Moment hierarchy for the transverse-field Ising ferromagnet on the stacked checkerboard lattice, J = (−1, −1, −1), h = 6

Spins 1/2 with Pauli matrices X, Y, Z sit on the infinite stacked checkerboard lattice (identical layers directly above each other). Its 3D cell has two sites (A1, A2), and A2(1,0,0) is A2 shifted by (1,0,0) cells. Each cell's eight bonds form three symmetry classes:
class 1, J₁ = −1: A1–A2, A1–A2(1,0,0), A1–A2(0,1,0), A1–A2(1,1,0) (in a layer, making sheets)
class 2, J₂ = −1: A1–A1(0,1,0), A2–A2(1,0,0) (in a layer, making chains)
class 3, J₃ = −1: A1–A1(0,0,1), A2–A2(0,0,1) (between layers, making chains)
H = Σ J ZᵢZⱼ − h Σ Xᵢ counts each bond once, with h = 6. Bound the ground-state energy per site, e.

Bounds and proved ranges are rounded outwards (lower ends down, upper ends up), and a tiny safety margin can shift even round values. Gaps and percentages come from the printed numbers.

Let z₁, z₂, z₃ be the means of ⟨ZZ⟩ over each class and x that of ⟨X⟩ over the sites. Then e = −2z₁ − z₂ − z₃ − 6x. Squares give a first bound. Products are symmetrized, so that anticommuting strings cancel, and a string outside H is bounded by ±1.
Call A1 site 0 and A2, A2(1,0,0), A2(0,1,0), A2(1,1,0), A1(0,1,0), A1(0,−1,0), A1(0,0,1), A1(0,0,−1) sites 1 to 8, with T₁ = Z₀Z₁+Z₀Z₂+Z₀Z₃+Z₀Z₄, T₂ = Z₀Z₅+Z₀Z₆, T₃ = Z₀Z₇+Z₀Z₈ and T₄ = X₀. For V = −1.21 + 0.09 T₁ + 0.09 T₂ + 0.08 T₃ + T₄,
  0 ≤ V² = 1.4641 − 0.2178 T₁ − 0.2178 T₂ − 0.1936 T₃ − 2.42 T₄ + 0.0081 T₁² + 0.0162 T₁T₂ + 0.0144 T₁T₃ + 0.18 T₁T₄ + 0.0081 T₂² + 0.0144 T₂T₃ + 0.18 T₂T₄ + 0.0064 T₃² + 0.16 T₃T₄ + T₄².
On average T₁ = 4z₁, T₂ = 2z₂, T₃ = 2z₃, T₄ = x, T₁² ≤ 12 + 4z₂, T₁T₂ ≤ 4 + 4z₁, T₁T₃ ≤ 8, T₁T₄ = 0, T₂² ≤ 4, T₂T₃ ≤ 4, T₂T₄ = 0, T₃² ≤ 4, T₃T₄ = 0 and T₄² = 1, so −0.8064 z₁ − 0.4032 z₂ − 0.3872 z₃ − 2.42 x ≥ −2.8569.
Multiplying by 2.479 gives e ≥ −7.08226 + R, with the remainder R = −0.00094 z₁ − 0.00047 z₂ − 0.04014 z₃ − 0.00082 x (rounded away from zero). Since z₁ ≤ 1, z₂ ≤ 1, z₃ ≤ 1 and x ≤ 1, R ≥ −0.04237. So e ≥ −7.1247.

Any state bounds e from above. These repeat a unit along the given cell vectors, perhaps with commuting or disjoint gates on top, so that interval arithmetic can evaluate them on the infinite lattice.
optimized unit | repeated by | e ≤
two unentangled spins | (1,0,0) (0,1,0) (0,0,1) | −6.25 + 10⁻⁶
two spins with 8 commuting gates exp(−iθSᶻSᶻ), one a bond, in local axes | (1,0,0) (0,1,0) (0,0,1) | −6.2995
one 16-site cluster | (1,1,0) (1,−1,2) (1,−1,−2) | −6.2772
one 16-site cluster joined by four 4-site gates | (1,1,0) (1,−1,2) (1,−1,−2) | −6.2988

The matrix ⟨P†Q⟩ over any list of operators is positive semidefinite in every state. A ground state averaged over symmetries keeps its energy, so entries can be equated under translations and 16 point operations, and many vanish or coincide by spin symmetries and time reversal. Optimizing over the remaining entries, or moments, is a semidefinite program, whose dual certificate is verified in interval arithmetic. The list is centred on A1, with 1 included, and reach is the sum of an operator's sites' distances from the centre, in bonds. For example, with A1, A2, A1(0,1,0), A1(0,0,1) as sites 0 to 3, the matrix's real part includes
P \ Q | Z₀ | Z₁ | Z₂ | Z₃ | iY₀
Z₀ | 1 | z₁ | z₂ | z₃ | x
Z₁ | z₁ | 1 | ⟨Z₁Z₂⟩ | ⟨Z₁Z₃⟩ | 0
Z₂ | z₂ | ⟨Z₁Z₂⟩ | 1 | ⟨Z₂Z₃⟩ | 0
Z₃ | z₃ | ⟨Z₁Z₃⟩ | ⟨Z₂Z₃⟩ | 1 | 0
iY₀ | x | 0 | 0 | 0 | 1

rung | operators added (how many) | moments | e ≥ | relative gap to −6.2995 | uncertified z₁, z₂, z₃, x | seconds
1 | X, Y, Z to reach 1 (27); H's own bond strings to reach 1 (8) | 43 | −6.4869 | 3.0% | 0.42, 0.42, 0.42, 0.80 | <0.1
2 | X, Y, Z to reach 2 (117); H's own bond strings to reach 4 (92) | 474 | −6.3667 | 1.1% | 0.41, 0.41, 0.41, 0.79 | 0.4
3 | other Pauli strings on bonds to reach 2 (112) | 1177 | −6.3393 | 0.63% | 0.39, 0.39, 0.39, 0.80 | 2
4 | X, Y, Z to reach 3 (327); H's own bond strings to reach 6 (306) | 2977 | −6.3236 | 0.38% | 0.39, 0.39, 0.39, 0.79 | 29

Starting from rung 3's −6.3393, each group of operators is either dropped or extended by one shell, and the extensions' gains were used to choose rung 4:
operators | e ≥ if dropped | next reach (how many) | moments | e ≥ if extended
X, Y, Z | −6.4308 | 3 (327) | 1883 | −6.3238
H's own bond strings | −6.3395 | 5 (220) | 1845 | −6.3390
other Pauli strings on bonds | −6.3667 | not run | – | –
Dropping X, Y, Z costs most, 0.0915 or 230% of that rung's gap. Of the extensions that were run, that of X, Y, Z gains most, 0.0155 or 39% of that rung's gap.

Rung 4 raises the −7.1247 worked out above to −6.3236, with a separate certificate that isn't printed. So −6.3236 ≤ e ≤ −6.2995, which is 0.0495 to 0.0736 below the unentangled state's −6.25. Quantum Monte Carlo on 1280 sites at temperature 1/10 gives an uncertified −6.3063 ± 0.0016. Minimizing and maximizing a mean under rung 3 and e ≤ −6.2995 bounds it too.
symmetry-averaged mean | rung 4, uncertified | best trial state | proved range
z₁ | 0.392 | 0.398 | 0.221 to 0.538
z₂ | 0.391 | 0.398 | 0.215 to 0.540
z₃ | 0.388 | 0.394 | not run
x | 0.793 | 0.785 | 0.692 to 0.902
ZZ on A1–A1(1,0,0) (2 steps) | 0.359 | not run | 0.159 to 0.526
ZZ on A1–A2(0,0,1) (2 steps) | 0.358 | not run | 0.170 to 0.522
ZZ on A1–A1(1,0,1) (3 steps) | 0.352 | not run | 0.149 to 0.531
ZZ on A1–A1(1,1,1) (3 steps) | 0.351 | not run | not run
ZZ on A1–A1(1,0,2) (4 steps) | 0.351 | not run | not run

At other values of h, rung 3 and a state with commuting gates, its repeating unit and angles chosen afresh for each row, give these bounds, beside the rung's uncertified means:
h | e ≥ | e ≤ | relative gap | z₁ | z₂ | z₃ | x | ZZ on A1–A1(1,0,0)
0 | −4.0001 | −3.9999 | 0.0050% | 1.00 | 1.00 | 1.00 | 0.00 | 1.00
2 | −4.2519 | −4.2505 | 0.033% | 0.94 | 0.94 | 0.94 | 0.25 | 0.94
4 | −5.0223 | −5.0092 | 0.26% | 0.74 | 0.74 | 0.74 | 0.52 | 0.73
8 | −8.1540 | −8.1350 | 0.23% | 0.10 | 0.10 | 0.09 | 0.97 | 0.05
10 | −10.1132 | −10.1067 | 0.064% | 0.06 | 0.06 | 0.06 | 0.99 | 0.02
14 | −14.0768 | −14.0750 | 0.013% | 0.04 | 0.04 | 0.04 | 0.99 | 0.01